Casimir bounds for a Heisenberg magnet in a field on the infinite body-centred cubic lattice

Site i has spin sᵢ and spin vector Sᵢ (ħ = 1), for which its name also stands. Letters name the sites of a cell, subscripts give the cell's coordinates, and H is the sum of h over all translations. Enclose the ground-state energy per cell, e₀, for
  (a) h = a₀₀₀·b₀₀₀ + a₁₀₀·b₀₀₀ + a₀₁₀·b₀₀₀ + a₀₀₁·b₀₀₀ + a₁₁₀·b₀₀₀ + a₁₀₁·b₀₀₀ + a₀₁₁·b₀₀₀ + a₁₁₁·b₀₀₀ − 9(a₀₀₀ᶻ + b₀₀₀ᶻ), with all spins 1
  (b) h = a₀₀₀·b₀₀₀ + a₁₀₀·b₀₀₀ + a₀₁₀·b₀₀₀ + a₀₀₁·b₀₀₀ + a₁₁₀·b₀₀₀ + a₁₀₁·b₀₀₀ + a₀₁₁·b₀₀₀ + a₁₁₁·b₀₀₀ − 18(a₀₀₀ᶻ + b₀₀₀ᶻ), with all spins 2

(a) Giving each term its own lowest eigenvalue, e₀ ≥ −34. Larger blocks can do better, and the addition of angular momenta solves some of them. Translates of a term count as the same term.

Two groups of sites whose spins add up to p and q have, at total spin S, a scalar product of at least [S(S+1) − p(p+1) − q(q+1)]/2. When a block's field μ equals one of its allowed values of S, S(S+1)/2 − μS is least there. Allowing single bonds to take shares of the field, write h as the sum of the left sides in
  a₁₁₁·b₀₀₀ − (b₀₀₀ + a₁₁₁)ᶻ ≥ (2 − 2·2)/2 − 1 = −2
  a₀₁₁·b₀₀₀ − (b₀₀₀ + a₀₁₁)ᶻ ≥ −2
  a₁₀₁·b₀₀₀ − (b₀₀₀ + a₁₀₁)ᶻ ≥ −2
  a₀₀₁·b₀₀₀ − (b₀₀₀ + a₀₀₁)ᶻ ≥ −2
  a₁₁₀·b₀₀₀ − 2(b₀₀₀ + a₁₁₀)ᶻ ≥ (6 − 2·2)/2 − 4 = −3
  a₀₁₀·b₀₀₀ − (b₀₀₀ + a₀₁₀)ᶻ ≥ −2
  a₁₀₀·b₀₀₀ − (b₀₀₀ + a₁₀₀)ᶻ ≥ −2
  a₀₀₀·b₀₀₀ − (a₀₀₀ + b₀₀₀)ᶻ ≥ −2
The shared terms add up: −1 − 1 − 1 − 1 − 1·2 − 1 − 1 − 1 = −9 for a₀₀₀ᶻ, b₀₀₀ᶻ. So e₀ ≥ −17. Allowing stars (a site with some of its neighbours) gains nothing.

Allowing bipartite blocks (two groups with every bond between them), write h as the sum of the left sides in
  (2/3)[(a₀₁₁ + a₁₁₁)·(b₀₀₀ + b₀₀₁) − 2(b₀₀₀ + b₀₀₁ + a₀₁₁ + a₁₁₁)ᶻ] ≥ (2/3)[(6 − 2·6)/2 − 4] = −14/3
  (1/3)[(a₀₀₁ + a₁₀₁)·(b₀₀₀ + b₀₀₁) − 2(b₀₀₀ + a₀₀₁ + b₀₀₁ + a₁₀₁)ᶻ] ≥ (1/3)[(6 − 2·6)/2 − 4] = −7/3
  (1/3)[(a₁₁₀ + a₁₁₁)·(b₀₀₀ + b₀₁₀ + b₁₁₀) − 3(b₀₀₀ + b₀₁₀ + a₁₁₀ + b₁₁₀ + a₁₁₁)ᶻ] ≥ (1/3)[(12 − 6 − 12)/2 − 9] = −4
  (1/3)[(b₀₀₀ + b₀₀₁)·(a₀₀₁ + a₁₀₁ + a₀₁₁) − 3(b₀₀₀ + a₀₀₁ + b₀₀₁ + a₁₀₁ + a₀₁₁)ᶻ] ≥ −4
Here 2/3 + 1/3 = 1 for a₀₁₁·b₀₀₀, a₀₁₀·b₀₀₀, a₁₁₁·b₀₀₀, a₁₁₀·b₀₀₀; −(2/3)·4 − (1/3)·4 − (1/3)·6 − (1/3)·9 = −9 for a₀₀₀ᶻ; −(2/3)·4 − (1/3)·4 − (1/3)·9 − (1/3)·6 = −9 for b₀₀₀ᶻ; 1/3 + 1/3 + 1/3 = 1 for a₀₀₁·b₀₀₀, a₀₀₀·b₀₀₀, a₁₀₁·b₀₀₀, a₁₀₀·b₀₀₀. So e₀ ≥ −15.

For an upper bound, take coherent spins in a plane that contains the field, with sites a to b at 300°, 60° from the field in every cell. Each bond gives its coupling times sᵢsⱼ times a cosine, and each site its field term with sᵢ times a cosine. Leaving out any zeros, ⟨h⟩ = −1/2 − 1/2 − 1/2 − 1/2 − 1/2 − 1/2 − 1/2 − 1/2 − 9·(1/2) − 9·(1/2) = −13.

Hence −15 ≤ e₀ ≤ −13, a gap of 15% of the trial energy's depth below the spectrum's mean (at 0).

(b) Term by term, e₀ ≥ −120.

Allowing single bonds to take shares of the field, write h as the sum of the left sides in
  a₁₁₁·b₀₀₀ − 2(b₀₀₀ + a₁₁₁)ᶻ ≥ (6 − 2·6)/2 − 4 = −7
  a₀₁₁·b₀₀₀ − 2(b₀₀₀ + a₀₁₁)ᶻ ≥ −7
  a₁₀₁·b₀₀₀ − 2(b₀₀₀ + a₁₀₁)ᶻ ≥ −7
  a₀₀₁·b₀₀₀ − 3(b₀₀₀ + a₀₀₁)ᶻ ≥ (12 − 2·6)/2 − 9 = −9
  a₁₁₀·b₀₀₀ − 2(b₀₀₀ + a₁₁₀)ᶻ ≥ −7
  a₀₁₀·b₀₀₀ − 2(b₀₀₀ + a₀₁₀)ᶻ ≥ −7
  a₁₀₀·b₀₀₀ − 2(b₀₀₀ + a₁₀₀)ᶻ ≥ −7
  a₀₀₀·b₀₀₀ − 3(a₀₀₀ + b₀₀₀)ᶻ ≥ −9
Here −1·2 − 1·2 − 1·2 − 1·3 − 1·2 − 1·2 − 1·2 − 1·3 = −18 for a₀₀₀ᶻ, b₀₀₀ᶻ. So e₀ ≥ −60. Allowing stars gains nothing.

Allowing bipartite blocks, write h as the sum of the left sides in
  (1/2)[(a₀₁₁ + a₁₁₁)·(b₀₀₀ + b₀₁₀) − 5(b₀₀₀ + b₀₁₀ + a₀₁₁ + a₁₁₁)ᶻ] ≥ (1/2)[(30 − 2·20)/2 − 25] = −15
  (1/2)[(a₁₀₁ + a₀₁₁)·(b₀₀₀ + b₀₀₁) − 4(b₀₀₀ + b₀₀₁ + a₁₀₁ + a₀₁₁)ᶻ] ≥ (1/2)[(20 − 2·20)/2 − 16] = −13
  (1/2)[(a₀₀₁ + a₁₁₁)·(b₀₀₀ + b₀₀₁) − 4(b₀₀₀ + a₀₀₁ + b₀₀₁ + a₁₁₁)ᶻ] ≥ −13
  (1/2)[(a₀₁₀ + a₁₁₀)·(b₀₀₀ + b₀₁₀) − 5(b₀₀₀ + a₀₁₀ + b₀₁₀ + a₁₁₀)ᶻ] ≥ −15
Here 1/2 + 1/2 = 1 for a₀₁₁·b₀₀₀, a₀₀₁·b₀₀₀, a₁₁₁·b₀₀₀, a₁₀₁·b₀₀₀, a₁₀₀·b₀₀₀, a₀₁₀·b₀₀₀, a₀₀₀·b₀₀₀, a₁₁₀·b₀₀₀; −(1/2)·10 − (1/2)·8 − (1/2)·8 − (1/2)·10 = −18 for a₀₀₀ᶻ, b₀₀₀ᶻ. So e₀ ≥ −56.

For an upper bound, take coherent spins in a plane that contains the field, with sites a to b at 300°, 60° from the field in every cell. Then ⟨h⟩ = 4·(−1/2) + 4·(−1/2) + 4·(−1/2) + 4·(−1/2) + 4·(−1/2) + 4·(−1/2) + 4·(−1/2) + 4·(−1/2) − 36·(1/2) − 36·(1/2) = −52.

Hence −56 ≤ e₀ ≤ −52, a gap of 7.7% of the trial energy's depth below the spectrum's mean (at 0).